The saturation field of the spin-1 Heisenberg bond-alternating chain with three-site exchange

Each cell n ∈ ℤ has spins aₙ and bₙ of length 1 (ħ = 1), and

H = H₀ − h Sᶻ_total, with H₀ = Σₙ [aₙ·bₙ + 0.75 bₙ·aₙ₊₁ − 0.1 ({aₙ·bₙ, bₙ·aₙ₊₁} + {bₙ·aₙ₊₁, aₙ₊₁·bₙ₊₁})],

where braces are an anticommutator. Bracket h_sat, the least h at which the polarized state is a ground state.

Bounds and percentage ranges are rounded outwards (lower ends down, upper ends up). Excesses come from the printed numbers.

The polarized state has ⟨H₀⟩ = 1 + 0.75 × 1 − 2 × 0.1 × 2 = 1.35 per cell. A magnon (one spin lowered by a step) of momentum k costs an eigenvalue of h + T, where the Hermitian matrix T has

T_aa = −1.15 − 0.2 cos k, T_bb = −1.15 − 0.2 cos k, T_ab = 0.8 + 0.55 e^(−ik).

With u = cos k, det(h + T) = h² − 0.4uh − 2.3h + 0.04u² − 0.42u + 0.38. This is h(h − 2.7) at k = 0 and (h − 1.2)(h − 0.7) at k = π. Over all k, the largest root in h occurs at k = 0. Below it a magnon lowers the energy, so h_sat ≥ h₁ = 2.7, where det(h + T) = 0.04(u − 1)(u − 36.5).

N magnons that change H₀ by E prove h_sat ≥ −E/N. A site named twice is lowered twice. Each row below limits the span from the first magnon to the last, in sites ordered a₁, b₁, a₂, …, which cramps the larger N.

N | greatest span | states | momentum | mean span | h_sat ≥ | above h₁?
2 | 48 | 98 | 0 | 3.2 | 2.7330 | yes
3 | 24 | 648 | 0 | 6.7 | 2.7410 | yes
4 | 12 | 860 | 0 | 7.1 | 2.7332 | yes
5 | 8 | 756 | 0 | 6.2 | 2.6387 | no
6 | 6 | 432 | 0 | 5.3 | 2.3488 | no

The three magnons favour a₁a₂a₃ (2.2%), b₁b₂b₃ (2.2%) and b₁a₂a₃ (1.9%), with the rest spread over other configurations. A matrix-product state of bond dimension 16 has ⟨H₀⟩ ≤ −0.46069 and ⟨Sᶻ⟩ ≥ 1.34498 per cell, which gives h_sat ≥ (1.35 + 0.46069)/(2 − 1.34498) ≥ 2.7643.

From above, H is the sum of the translates of

K = (1/2) (a₁·b₁ + a₂·b₂) + (3/4) b₁·a₂ − (1/10) ({a₁·b₁, b₁·a₂} + {b₁·a₂, a₂·b₂}) − h[(1/2) (aᶻ₁ + aᶻ₂ + bᶻ₁ + bᶻ₂)],

whose polarized state lies below all its states with 1, 2, 3 and 4 magnons beyond h ≈ 3.187, 3.422, 2.977 and 2.369 respectively (no larger number needs more than the highest of these), so h_sat ≤ 3.422. Longer runs of sites, and added terms that cancel between translates, give these upper bounds:

best cluster tried of each length | equal shares | best terms added | excess over 2.7643 | time
a₁…b₂ | 3.422 | 2.841 | 2.8% | 0.1 s
a₁…a₃ | 3.189 | 2.808 | 1.6% | 0.2 s
a₁…b₃ | 3.108 | 2.788 | 0.86% | 0.9 s

So 2.7643 ≤ h_sat ≤ 2.788, which exceeds h₁ by 2.3 to 3.3%. The lower bound comes from the matrix-product state, and the upper from the row a₁…b₃, by separate certificates that are not printed.

With coupling g on {aₙ·bₙ, bₙ·aₙ₊₁} + {bₙ·aₙ₊₁, aₙ₊₁·bₙ₊₁}, and 2, 3 and 4 magnons kept within spans of only 32, 16 and 10 sites, which can understate or hide their binding:

g | h₁ | reached at | from 2 to 4 magnons | best upper bound on a₁…b₃
−0.05 | 3.1 | k = 0 | not needed | 3.1001
−0.15 | 2.3 | k = 0 | 2.5643 (N = 4) | 2.6918
−0.2 | 1.9 | k = 0 | 2.4515 (N = 4) | 2.6792
−0.3 | 1.1 | k = 0 | 2.2925 (N = 4) | 2.7370
−0.4 | 0.3 | k = 0 | 2.1739 (N = 4) | 2.8406